Free energy of the Ising antiferromagnet in a field on the square-centred square–octagon lattice with two types of bond

The infinite square-centred square–octagon lattice has sites A to E in each cell (x,y). With a bare letter meaning cell 0, the bonds of type 1 are the translates of A–B, A–C, A–D, B–C, B–E, C–D, C–E and D–E; those of type 2 are the translates of A–E(0,−1) and B–D(−1,0). Each site has a spin + or −, and δᵢⱼ is 1 for equal spins and 0 otherwise, while uᵢ is 1 for + and 0 for −. The Boltzmann weight has a factor (1/3)^δᵢⱼ for each bond of type 1, (4/5)^δᵢⱼ for each bond of type 2 and 2^uᵢ for each site. Up to a shift of the energy's zero, that is H = −ΣJσᵢσⱼ − hΣσᵢ with βJ₁ = −0.549, βJ₂ = −0.112 and βh = 0.347. Z sums these weights on a box of N sites with free boundaries. Bound p = lim (ln Z)/N, which is −βf per site.

Bounds are rounded outwards (lower ones down, upper ones up). Gaps and percentages come from the printed numbers.

Label sublattices by x + y mod 2, and give the states +, − independent probabilities (6/7, 1/7) on A₀, B₁, D₁ and E₀; (2/9, 7/9) on A₁, B₀, D₀ and E₁; (3/5, 2/5) on C. By Gibbs–Bogoliubov, p is at least any state's entropy plus its mean log weight, here 0.5105 + (68/105) ln(1/3) + 0.1206 ln(4/5) + 0.5517 ln 2, so p ≥ 0.1545.

Order the sites by y, then x, then letter, and write the weight as a product of one factor W per site, which depends on that site and on a few earlier ones, its shield. Summing over the last site turns its W into a number R(shield), and so on backwards, so each site multiplies Z by between min R and max R. Moving a positive factor from some sites in one W to their translates in another leaves p unchanged, and can make R more even. Each site is numbered 0, and its shield 1, 2, … is the first k of its list, but always includes those before the semicolon, with which it interacts.
A: E(0,−1); D(−1,0), E(1,−1), E(−1,0), E(2,−1), E(3,−1), E(−2,0), E(4,−1), E(−3,0)
B: A, D(−1,0); E(1,−1), E(−1,0), E(2,−1), E(−2,0), E(3,−1), E(−3,0), E(4,−1)
C: B, A; E(1,−1), E(−1,0), E(2,−1), E(−2,0), E(3,−1), E(−3,0), E(4,−1)
D: C, A; B, E(1,−1), E(2,−1), E(−1,0), E(3,−1), E(−2,0), E(4,−1)
E: D, C, B; E(−1,0), E(−2,0), E(1,−1), E(2,−1), E(−3,0), E(3,−1)

With nothing moved, only the sites that interact with site 0 matter.
A: W = (4/5)^δ₀₁ · 2^u₀, so R(+) = 8/5 + 1 = 13/5, R(−) = 2 + 4/5 = 14/5.
B: W = (1/3)^δ₀₁ · (4/5)^δ₀₂ · 2^u₀, so R(++) = 8/15 + 1 = 23/15, R(+−) = 2/3 + 4/5 = 22/15, R(−+) = 8/5 + 1/3 = 29/15, R(−−) = 2 + 4/15 = 34/15.
C: W = (1/3)^(δ₀₁ + δ₀₂) · 2^u₀, so R(++) = 2/9 + 1 = 11/9, R(+−) = R(−+) = 2/3 + 1/3 = 1, R(−−) = 2 + 1/9 = 19/9.
D: W = (1/3)^(δ₀₁ + δ₀₂) · 2^u₀, so R(++) = 2/9 + 1 = 11/9, R(+−) = R(−+) = 2/3 + 1/3 = 1, R(−−) = 2 + 1/9 = 19/9.
E: W = (1/3)^(δ₀₁ + δ₀₂ + δ₀₃) · 2^u₀, so R(+++) = 2/27 + 1 = 29/27, R(++−) = R(+−+) = R(−++) = 2/9 + 1/3 = 5/9, R(+−−) = R(−+−) = R(−−+) = 2/3 + 1/9 = 7/9, R(−−−) = 2 + 1/27 = 55/27.
Hence 13/5 × 22/15 × 1 × 1 × 5/9 ≤ e^(5p) ≤ 14/5 × 34/15 × 19/9 × 19/9 × 55/27, and 0.150 ≤ p ≤ 0.811.

At k = 1, move factors from 1,2 of C to 0,1 of B; 1,2 of D to 0,2 of C; 2,3 of E to 0,1 of C; 1,2 of E to 0,1 of D; 1 of B to 0 of A; 2 of D to 0 of A; 1 of D to 0 of C; 3 of E to 0 of B and 2 of E to 0 of C.
A: W = (4/5)^δ₀₁ · 2^u₀ · (7/9)^u₀ · (3/4)^u₀, so R(+) = 14/15 + 1 = 29/15, R(−) = 7/6 + 4/5 = 59/30.
B: W = (1/3)^δ₀₁ · (4/5)^δ₀₂ · 2^u₀ · (11/8)^δ₀₁ · (9/7)^u₁ · (6/7)^u₀, so R(++) = 198/245 + 9/7 = 513/245, R(+−) = 99/98 + 36/35 = 999/490, R(−+) = 48/35 + 11/24 = 1537/840, R(−−) = 12/7 + 11/30 = 437/210.
C: W = (1/3)^(δ₀₁ + δ₀₂) · 2^u₀ · (8/11)^δ₁₂ · (7/5)^δ₀₂ · (6/5)^δ₀₁ · (9/11)^u₀ · (5/8)^u₀, so R(++) = 0.1388 + 0.7273 = 0.8661, R(+−) = 0.4091 + 0.4667 = 0.8758, R(−+) = 0.4773 + 0.4000 = 0.8773, R(−−) = 0.7438 + 0.1358 = 0.8796.
D: W = (1/3)^(δ₀₁ + δ₀₂) · 2^u₀ · (5/7)^δ₁₂ · (11/8)^δ₀₁ · (4/3)^u₂ · (11/9)^u₁, so R(++) = 0.356 + 1.164 = 1.520, R(+−) = 1.1204 + 0.4074 ≈ 1.528, R(−+) = 0.889 + 0.611 = 1.500, R(−−) = 1.429 + 0.109 = 1.538.
E: W = (1/3)^(δ₀₁ + δ₀₂ + δ₀₃) · 2^u₀ · (5/6)^δ₂₃ · (8/11)^δ₁₂ · (7/6)^u₃ · (8/5)^u₂, so R(+++) = 1.215, R(++−) = 0.2586 + 0.3879 = 0.6465, R(+−+) = R(+−−) = 0.6481, R(−++) = 0.8642, R(−+−) = 1.06667 + 0.17778 ≈ 1.244, R(−−+) = 0.6599, R(−−−) = 1.235.
Hence, rounding outwards, 29/15 × 1537/840 × 0.8661 × 1.500 × 0.6464 ≤ e^(5p) ≤ 59/30 × 513/245 × 0.8796 × 1.538 × 1.245, and 0.217 ≤ p ≤ 0.388.

Next, arbitrary moved factors are optimized for each side separately, the lower one by a local search. The upper bound is then the Markov entropy decomposition, which replaces the entropy per site by that of a site given its shield. Gaps are relative to Δ = p − 0.1162, the gain over uniformly random states, which is 0.184 at the midpoint of the best bounds.
k | shield states | p ≥ | p ≤ | gap/Δ | time
1 | 22 | 0.259 | 0.337 | 42% | 0.09 s
2 | 24 | 0.265 | 0.330 | 35% | 0.1 s
3 | 40 | 0.2993 | 0.3014 | 1.1% | 0.1 s
4 | 80 | 0.30041 | 0.30053 | 0.065% | 0.1 s
5 | 160 | 0.300455 | 0.300485 | 0.016% | 0.1 s
6 | 320 | 0.3004669 | 0.3004718 | 0.0027% | 0.3 s
7 | 640 | 0.3004687 | 0.3004700 | 0.00071% | 0.7 s
8 | 1,280 | 0.30046924 | 0.30046947 | 0.00013% | 3 s
9 | 2,560 | 0.300469328 | 0.300469384 | 3.0×10⁻⁵% | 14 s

The Bethe approximation, 0.3631, lies 34% of Δ above the best upper bound. At k = 6, the upper bound is 0.811 with nothing moved, 0.5676 with one-site factors, 0.30685 with pairs, 0.3004799 with triples and 0.3004718 with four-site factors, as with all factors.

The local distribution that attains the k = 9 upper bound has, uncertified, ⟨δᵢⱼ⟩ = 0.347 on type 1, ⟨δᵢⱼ⟩ = 0.451 on type 2 and ⟨uᵢ⟩ = 0.551, against 0.405, 0.302 and 0.552 in the product state. With the weight 2^(uᵢ) changed to w^(uᵢ), w = 1000/501 gives p ≤ 0.299368947 and w = 501/250 gives p ≤ 0.301570110. As p is convex in ln w, with slope ⟨uᵢ⟩, chords to p ≥ 0.300469328 prove 0.55074 ≤ ⟨uᵢ⟩ ≤ 0.55095, averaged over sites.